Pairing of 4 active electrons in levels of a periodic 4×4 tight-binding lattice: quasi-spin bounds

The model keeps four levels at ε = 0, 2, 4, 6 (in model units), with room for Ω = 1, 4, 6, 4 time-reversed pairs. All 4 electrons are paired (seniority 0). With p_j pairs in level j, and S₊ = Σ S_j₊ creating a pair in any state,
H = 4 p₂ + 8 p₃ + 12 p₄ − G S₊S₋, G = 0.2.
Bound the lowest energy E in this sector.

Bounds are rounded outwards (lower ones down, upper ones up), and the terms that go into them to the safe side. Gaps come from the printed numbers, unless stated otherwise.

The levels are quasi-spins 1/2, 2, 3, 2, with S_j₊S_j₋ = p_j(Ω_j − p_j + 1). The Fermi sea p = (1, 1, 0, 0) gives E ≤ 4 − 0.2·(1·1 + 1·4) = 3. The total quasi-spin is ≤ 15/2, so its Casimir gives S₊S₋ ≤ 2·14 = 28 and E ≥ 4 − 0.2·28 = −1.6. The state φ that attains 28 fills each level to 2/15, and has energy (2/15)·112 − 5.6 ≤ 9.334.

Schur complement. The state φ draws 2 of 15 places without replacement, so its energy variance is (2·13/14)·[1024/15 − (112/15)²] ≤ 23.2432. Orthogonal to φ the quasi-spin is ≤ 13/2, so S₊S₋ ≤ 1·13 and H ≥ 4 − 0.2·13 = 1.4. With φ's energy rounded down, the lower root of (9.3333 − E)(1.4 − E) = 23.2432 gives E ≥ −0.877.

Cauchy–Schwarz. With weights w = 0.249, 0.46, 0.209, 0.082 of sum 1, S₊S₋ ≤ Σ S_j₊S_j₋/w_j, so H ≥ Σ f_j(p_j) with convex f_j:
f₁ = −(0.2/0.249) p(2 − p), increments −0.803
f₂ = 4 p − (0.2/0.46) p(5 − p), increments 2.261, 3.130, 4.000, 4.870
f₃ = 8 p − (0.2/0.209) p(7 − p), increments 2.258, 4.172, 6.086, 8.000, 9.914, 11.828
f₄ = 12 p − (0.2/0.082) p(5 − p), increments 2.244, 7.122, 12.000, 16.878
The 2 smallest increments end at 2.244 (next: 2.258) and give p = (1, 0, 0, 1), so E ≥ −0.8033 + 0 + 0 + 2.2439 ≥ 1.440.

Barta. No off-diagonal element of H is positive, so E is at least the least local energy Hψ/ψ of any ψ > 0. With the amplitude Π x_j^p_j on each placement of the 2 pairs, Hψ/ψ = Σ 2ε_j p_j − G[2 + (Σ p_j/x_j)(Σ (Ω_j − p_j) x_j)]. For x = 1, 0.27, 0.078, 0.05, the five lowest of the 9 fillings p and the highest are
(1, 1, 0, 0): 4 − 0.2·(2 + 4.7038·1.478) ≥ 2.209
(0, 0, 2, 0): 16 − 0.2·(2 + 25.6411·2.592) ≥ 2.307
(0, 0, 1, 1): 20 − 0.2·(2 + 32.8206·2.62) ≥ 2.402
(0, 0, 0, 2): 24 − 0.2·(2 + 40·2.648) ≥ 2.416
(1, 0, 1, 0): 8 − 0.2·(2 + 13.8206·1.67) ≥ 2.983
(1, 0, 0, 1): 12 − 0.2·(2 + 21·1.698) ≥ 4.468
So E ≥ 2.209.

Pair vibrations (RPA). Close the lowest level, with one pair and energy 0. Let b = S_j₋/√Ω_j above and S_j₊/√Ω_j below. Then b†b is at most the number of excitations and [b, b†] ≤ 1, so Bogoliubov's sum of squares for true bosons, if stable, still bounds H from below. The modes solve
1/z + 4/(4 − z) + 6/(8 − z) + 4/(12 − z) = 1/0.2.
At z = 2.6961 the left side is at most 0.37091 + 3.06772 + 1.13125 + 0.42993 < 1/0.2, so this chemical potential is stable, and the root below that is ≤ 0.3608. Its shift from the closed level gives the zero-point energy, and the extra pair counts at the chemical potential, so E ≥ 0 + 2.6961 − (0.3608 − 0) ≥ 2.335.

The projected BCS state (S₁₊ + 0.16 S₂₊ + 0.039 S₃₊ + 0.022 S₄₊)²|0⟩/2! has a squared norm of about 0.119, the t² coefficient of (1 + t) (1 + 0.0256 t)⁴ (1 + 0.001521 t)⁶ (1 + 0.000484 t)⁴. It has ⟨p⟩ ≈ 0.957, 0.939, 0.0856, 0.0182 and, from unrounded values, Σ 2ε_j⟨p_j⟩ ≤ 4.66034 and ⟨S₊S₋⟩ ≥ 10.95449, so E ≤ 4.66034 − 0.2·10.95449 ≤ 2.4695. Barta's least and greatest local energies Hψ/ψ for a converged ψ > 0 (9 components, 10 ms) give 2.4508 ≤ E ≤ 2.4509, with ⟨p⟩ ≈ 0.960, 0.935, 0.0867, 0.0192. That upper bound is a gain of 0.5491 on the sea, of which this projected state misses 3.4%.

The column G = 0.2 gives the gap from each lower bound above to 2.4509, as a share of that gain. The other two use their own gains, and retuned, unrounded bounds.
method | G = 0.05 | G = 0.2 | G = 0.8 | time
Casimir | 3943% | 738% | 92% | <1 ms
Schur | 8058% | 606% | 23% | <1 ms
Cauchy–Schwarz | 766% | 184% | 20% | 50 ms
Barta | 136% | 44% | 1.7% | 40 ms
bosons | 6.3% | 21% | 20% | 50 ms